Entropy of a five-state model with exclusions on the square lattice

Each site of the infinite square lattice is in one of the states a, b, c, d, e. Nearest neighbours may not form the pairs ae, bd, be, cc, dd, de or ee, in either order. All allowed configurations have weight 1. Bound κ = lim Z^(1/N), where Z sums these weights on a rectangle of N sites with free boundaries. The entropy per site is ln κ.

Bounds are rounded outwards (lower ones down, upper ones up). Gaps and percentages come from the printed numbers.

Let λₙ and μₙ be the growth factors of Z per row on an open strip and on a cylinder, with rows of n sites. Building Z column by column instead uses a matrix S that is symmetric, because the weights are mirror symmetric. Rayleigh's principle for S, with half of a strip as trial vector, gives κ^(n−m) ≥ λₙ/λₘ for odd m < n, and tr Sⁿ gives κⁿ ≤ μₙ for even n (Calkin–Wilf).

Each growth factor is the top eigenvalue of a transfer matrix T. Rows equivalent under spatial symmetry form one class. Entry (i, j) sums the weights of all rows of class j that can follow one of class i. Rows that are forbidden, or that nothing can follow, are left out.

Strip of 1, on a, b, c, d, e: T = [1 1 1 1 0; 1 1 1 0 0; 1 1 0 1 1; 1 0 1 0 0; 0 0 1 0 0] has the characteristic factor x³ − 3x² − x + 1, so λ₁ ≈ 3.2143.
Strip of 2, on aa, ab, ac, ad, bb, bc, cd, ce: T = [1 2 2 2 1 2 2 0; 1 2 2 1 1 2 1 0; 1 2 1 2 1 1 1 1; 1 1 2 1 0 1 1 0; 1 2 2 0 1 2 0 0; 1 2 1 1 1 1 1 1; 1 1 1 1 0 1 1 1; 0 0 1 0 0 1 1 1] maps (15, 13, 12, 9, 11, 11, 8, 4) to (132, 115, 105, 80, 98, 96, 72, 35), so 96/11 ≤ λ₂ ≤ 72/8. Numerically, λ₂ ≈ 8.8236. Closing it changes nothing, so μ₂ = λ₂.
Cylinder of 3, on aaa, aab, aac, aad, abb, abc, acd, bbb, bbc: T = [1 3 3 3 3 6 6 1 3; 1 3 3 2 3 6 4 1 3; 1 3 2 3 3 4 4 1 2; 1 2 3 2 1 4 4 0 1; 1 3 3 1 3 6 2 1 3; 1 3 2 2 3 4 3 1 2; 1 2 2 2 1 3 3 0 1; 1 3 3 0 3 6 0 1 3; 1 3 2 1 3 4 2 1 2] maps (38, 35, 31, 24, 32, 29, 20, 29, 27) to (808, 744, 652, 504, 680, 608, 424, 616, 564), so 564/27 ≤ μ₃ ≤ 808/38. Numerically, μ₃ ≈ 21.106.

Each eigenvalue lies between a Rayleigh quotient and the largest ratio (Tv)ᵢ/vᵢ of a positive vector (Collatz–Wielandt), and what follows uses those enclosures unrounded, or the exact values. The table takes the best m, and gives the least gap so far in ln κ over the entropy, Δ ≈ 1.03 per site. The time at n = 5 includes finding μ₅.
n | m | κ ≥ | κ ≤ | gap/Δ | time
2 | 1 | 2.7450 | 2.9705 | 7.7% | <0.01 s
3 | 1 | 2.7693 | – | 6.8% | <0.01 s
4 | 3 | 2.7973 | 2.8106 | 0.46% | 0.01 s
5 | 3 | 2.7978 | – | 0.44% | 0.05 s
6 | 5 | 2.7985 | 2.8004 | 0.066% | 0.4 s
7 | 5 | 2.7986 | – | 0.062% | 0.6 s
8 | 7 | 2.79865 | 2.79897 | 0.011% | 15 s

Parity matters here: μ₃^(1/3) = 2.764 is below κ.

Altogether 1.02913 ≤ ln κ ≤ 1.02926. Averaging each interaction independently, like Pauling, gives κ ≈ 5 × (14/25)² = 1.5680, whose logarithm lies 56% of Δ below the lower bound.